A wire network of six cells at flux 2/5 per square

· 1 · · ·
2 3 4 5 6

Equal digits mark the unit squares of one cell, and thin wires follow the cells' outlines. With f = 2/5 flux quanta per square, bound the lowest eigenvalue λ of (−i d/ds − a)², where a is the vector potential along a wire and junctions are Kirchhoff. In a superconductor, λ sets the Little–Parks shift of Tc.

Bounds are rounded outwards (lower ones down, upper ones up). Percentages come from the printed bounds.

From the picture's lower left corner, the junctions are at A(1, 1), B(2, 1), C(3, 1), D(4, 1), E(1, 0), F(2, 0), G(3, 0), H(4, 0). A ring of length P whose flux is δ from an integer costs at least (2πδ/P)². Share out each wire's kinetic energy among rings:

cells enclosed | wires | P | flux | level | share | share×level ≥
1 | AB AB′ | 4 | 2/5 | π²/25 | 1/2 | 0.197
2 | AE AE′ | 4 | 2/5 | π²/25 | 1/2 | 0.197
3 | AB AE BF EF | 4 | 2/5 | π²/25 | 1/2 | 0.197
4 | BC BF CG FG | 4 | 2/5 | π²/25 | 1/2 | 0.197
5 | CD CG DH GH | 4 | 2/5 | π²/25 | 1/2 | 0.197
6 | DH DH′ | 4 | 2/5 | π²/25 | 1/2 | 0.197
1, 2, 3, 4, 5, 6 | AB′ AE′ BC CD DH′ EF FG GH | 14 | 12/5 | 4π²/1225 | 1/2 | 0.016

No wire's shares may exceed 1 in all, and each wire collects share×level from every ring through it. The phase θ is for later.

wire | cells beside it | ℓ | θ = 2πf∫x dy | share used | cost per probability
AB | 1, 3 | 1 | 0 | 1 | 0.197 + 0.197 = 0.394
AB′ | 1 | 3 | −4π/5 | 1 | 0.197 + 0.016 = 0.213
AE | 2, 3 | 1 | −4π/5 | 1 | 0.197 + 0.197 = 0.394
AE′ | 2 | 3 | 0 | 1 | 0.197 + 0.016 = 0.213
BC | 4 | 1 | 0 | 1 | 0.197 + 0.016 = 0.213
BF | 3, 4 | 1 | −8π/5 | 1 | 0.197 + 0.197 = 0.394
CD | 5 | 1 | 0 | 1 | 0.197 + 0.016 = 0.213
CG | 4, 5 | 1 | −12π/5 | 1 | 0.197 + 0.197 = 0.394
DH | 5, 6 | 1 | −16π/5 | 1 | 0.197 + 0.197 = 0.394
DH′ | 6 | 3 | −4π | 1 | 0.197 + 0.016 = 0.213
EF | 3 | 1 | 0 | 1 | 0.197 + 0.016 = 0.213
FG | 4 | 1 | 0 | 1 | 0.197 + 0.016 = 0.213
GH | 5 | 1 | 0 | 1 | 0.197 + 0.016 = 0.213

The cheapest wire bounds the whole, so λ ≥ 0.213, set by AB′, AE′, BC, CD, DH′, EF, FG and GH. From above, London's trial state has constant modulus. If its phase winds (0, 0, 1, 0, 1, 0) times around the cells, its loop currents 2πj obey Kirchhoff's equations, with lengths as resistances and winding − flux as the source:

4j₁ − j₃ = −2/5
4j₂ − j₃ = −2/5
−j₁ − j₂ + 4j₃ − j₄ = 1 − 2/5
−j₃ + 4j₄ − j₅ = −2/5
−j₄ + 4j₅ − j₆ = 1 − 2/5
−j₅ + 4j₆ = −2/5

Thus j ≈ (−0.0746, −0.0746, 0.1017, −0.0442, 0.1215, −0.0696), and Σj×(right side) ≈ 0.2391. Times 4π², over the total length 19, this gives λ ≤ 0.4969. The windings (0, 0, 1, 0, 0, 1) give the next-lowest value, 0.5577.

Solving on each wire gives an exact count. The levels below k² number Σ⌊kℓ/π⌋ plus the negative pivots of the Hermitian matrix with diagonal Σ cot kℓ and off-diagonals −Σexp(iθ)/sin kℓ.

Here every kℓ is below π, so only the pivots count.

k | pivots, A to H | count
0.6557 | 1.76, 2.92, 2.98, 1.28, 1.46, 1.27, 0.889, 0.0063 | 0
0.6558 | 1.76, 2.92, 2.98, 1.28, 1.46, 1.27, 0.885, −0.00081 | 1

The count gives 0.42994 ≤ λ ≤ 0.43008. The rings reach 50% of that upper bound, and London's exceeds it by 16%.

The three methods at this and other fields:

flux f | rings' bound, best shares | λ | London's bound | windings
1/16 | 0.0144 | 0.0219 to 0.0220 | 0.0220 | (0, 0, 0, 0, 0, 0)
1/8 | 0.0575 | 0.0874 to 0.0875 | 0.0880 | (0, 0, 0, 0, 0, 0)
3/16 | 0.112 | 0.194 to 0.195 | 0.198 | (0, 0, 0, 0, 0, 0)
1/4 | 0.170 | 0.294 to 0.295 | 0.352 | (0, 0, 0, 0, 0, 0)
3/8 | 0.179 | 0.415 to 0.416 | 0.497 | (0, 0, 1, 0, 1, 0)
2/5 | 0.213 | 0.42994 to 0.43008 | 0.497 | (0, 0, 1, 0, 1, 0)
1/2 | 0.308 | 0.510 to 0.511 | 0.570 | (0, 0, 1, 0, 1, 0)